Is there a complete gap above band 1 of a rectangular lattice with plane group pm?

An atom in the infinite continuum has H = −∇² + V with

V = −0.4 cos y + 0.4 sin y + 0.3 cos x cos y.

The coordinates are the phases bᵢ·r of the cell's reciprocal basis, so ∇² = ∂x² + 0.5∂y², with energies in units of ħ²b₁²/2m. Reciprocal vectors G = (h, j) have integer entries, and |G|² = h² + 0.5j². Bound Δ = min E₂(k) − max E₁(k), over the whole Brillouin zone of the primitive cell.

Bounds are rounded outwards (lower ones down, upper ones up), and squared distances are rounded up. Percentages and bounds on Δ come from the printed numbers, unless marked “before rounding” or “by slope”.

Term by term V ≥ −(0.4×1 + 0.4×1 + 0.3×1) = −1.1, and subdividing the cell proves V ≥ v = −0.807. Treated as separate oscillators (uncertified), the wells give Δ ≈ 0.72.

well at (in units of π) | per primitive cell | V | curvatures κ | quanta √(2κ) | lowest level
(1, 1.83) | 1 | −0.806 | 0.261, 0.403 | 0.722, 0.898 | 0.004

Symmetry and time reversal leave 1/4 of the zone, a quadrilateral with corners Γ = (0, 0), Y = (0, 1/2), X = (1/2, 0) and S = (1/2, 1/2), where |k|² ≤ 3/8. Plane waves up to a cutoff give upper bounds. On the rest H(k) ≥ d(G) = (|G| − |k|max)² − 0.807. If every d exceeds 0.5, subtracting Σ V|G⟩⟨G|V/(d − 0.5) over them (Schur) gives a lower matrix, whose levels below 0.5 are lower bounds at every k. Where a coarse search puts the edges, the two matrices give:

G² up to | waves | least d | E₁ at S | E₂ at X
2 | 11 | (√3 − 0.612)² − 0.807 ≈ 0.4 | ≤ −0.031, no lower bound | ≤ 0.079, no lower bound
5.5 | 27 | (√6 − 0.612)² − 0.807 ≈ 2.6 | [−0.05364, −0.05268] | [0.07332, 0.07383]
11 | 51 | (√12 − 0.612)² − 0.807 ≈ 7.3 | [−0.053255, −0.053254] | [0.073576, 0.073577]

With 51 waves, the symmetry points and corners show that Δ ≤ 0.074 + 0.054 = 0.128:

k | levels for V = 0 | E₁ | E₂
Γ | 0, 1/2 (×2) | [−0.248, −0.247] | [0.416, 0.417]
Y | 1/8 (×2) | [−0.236, −0.235] | [0.285, 0.286]
X | 1/4 (×2) | [−0.062, −0.061] | [0.073, 0.074]
S | 3/8 (×4) | [−0.054, −0.053] | [0.090, 0.091]

In between, use that H(k) − |k|² is affine in k. Cut the domain into six cells and freeze the lowest state of each centre. Its energy is at least E₁ and convex in k, so the corners prove E₁ ≤ −0.004:

corners | top Ritz value there
Γ, Y, (1/4, 1/4) | −0.218, −0.200, −0.180
Γ, X, (1/4, 1/4) | −0.238, −0.007, −0.170
(1/4, 1/4), Y, (1/4, 1/2) | −0.166, −0.229, −0.171
(1/4, 1/4), (1/4, 1/2), S | −0.164, −0.170, −0.004
(1/4, 1/4), X, (1/2, 1/4) | −0.156, −0.024, −0.028
(1/4, 1/4), (1/2, 1/4), S | −0.154, −0.029, −0.012

For E₂, cut the domain afresh, and in each cell add to the lower matrix a large multiple of the projector on the centre's lowest state. That has rank one, so the least eigenvalue μ is still at most E₂. For any point c, μ − |k − c|² is concave in k, so its least value at the corners bounds the whole cell. With rounded entries this gives E₂ ≥ 0.032:

corners | μ there | c | squared distance to c | least difference
Γ, Y, S | 0.371, 0.270, 0.034 | (0.47, 0.47) | 0.332, 0.222, 0.002 | 0.032
Γ, (1/4, 0), (1/4, 1/4) | 0.413, 0.309, 0.303 | (0.25, 0.15) | 0.074, 0.012, 0.005 | 0.297
(1/4, 0), (3/8, 1/8), (1/4, 1/4) | 0.309, 0.159, 0.305 | (3/8, 1/8) | 0.024, 0, 0.024 | 0.159
(1/4, 0), X, (3/8, 1/8) | 0.303, 0.038, 0.161 | X | 0.063, 0, 0.024 | 0.038
(1/4, 1/4), X, (1/2, 1/4) | 0.288, 0.049, 0.056 | (0.5, 0.1) | 0.074, 0.005, 0.012 | 0.044
(1/4, 1/4), (1/2, 1/4), S | 0.284, 0.057, 0.066 | (0.5, 0.34) | 0.067, 0.005, 0.013 | 0.052

Conversely, E₁ ≥ −0.053255 at S and E₂ ≤ 0.073577 at X, so Δ ≤ 0.126832. The slack is the distance to that, as a share of its size. Now bisect the worst cell repeatedly, each half keeping its parent's bound if that is better. Here the corner values and distances aren't rounded. For comparison, the last column uses only that √(E + 0.807) has slope at most 1 in k, with at least as many cells.

cells | max E₁ ≤ | min E₂ ≥ | Δ ≥ | slack | time | Δ ≥, by slope
2 + 2 | 0.049 | 0.007 | −0.042 | 133% | 16 ms | −0.939
6 + 6 | −0.004 | 0.033 | 0.037 | 71% | 66 ms | −0.463
24 + 24 | −0.039 | 0.064 | 0.103 | 19% | 0.3 s | −0.110
100 + 100 | −0.05314 | 0.07356 | 0.12670 | 0.10% | 1.3 s | 0.057
400 + 100 | −0.053254 | 0.073564 | 0.126818 | 0.011% | 2.5 s | 0.105

So 0.126818 ≤ Δ ≤ 0.126832, and the gap is complete. Before rounding, the cutoff's uncertainty in the two levels behind the upper bound makes up 4.4% of this interval. Discarding the cells whose bounds rule them out puts the maximum within 0.0036 of S and the minimum within 0.023 of X, up to symmetry, so the gap is indirect. The oscillator estimate is about 5.7 times the gap.

The same proof at other depths gives:

V scaled by | max E₁ | min E₂ | Δ
0.25 | [0.283, 0.284] | [0.189, 0.190] | [−0.095, −0.093]
0.5 | [0.179, 0.180] | [0.197, 0.198] | [0.017, 0.019]
0.75 | [0.066, 0.067] | [0.141, 0.142] | [0.074, 0.076]
1 | [−0.053255, −0.053254] | [0.073564, 0.073577] | [0.126818, 0.126832]

The gap opens between 0.25 and 0.5 times this depth.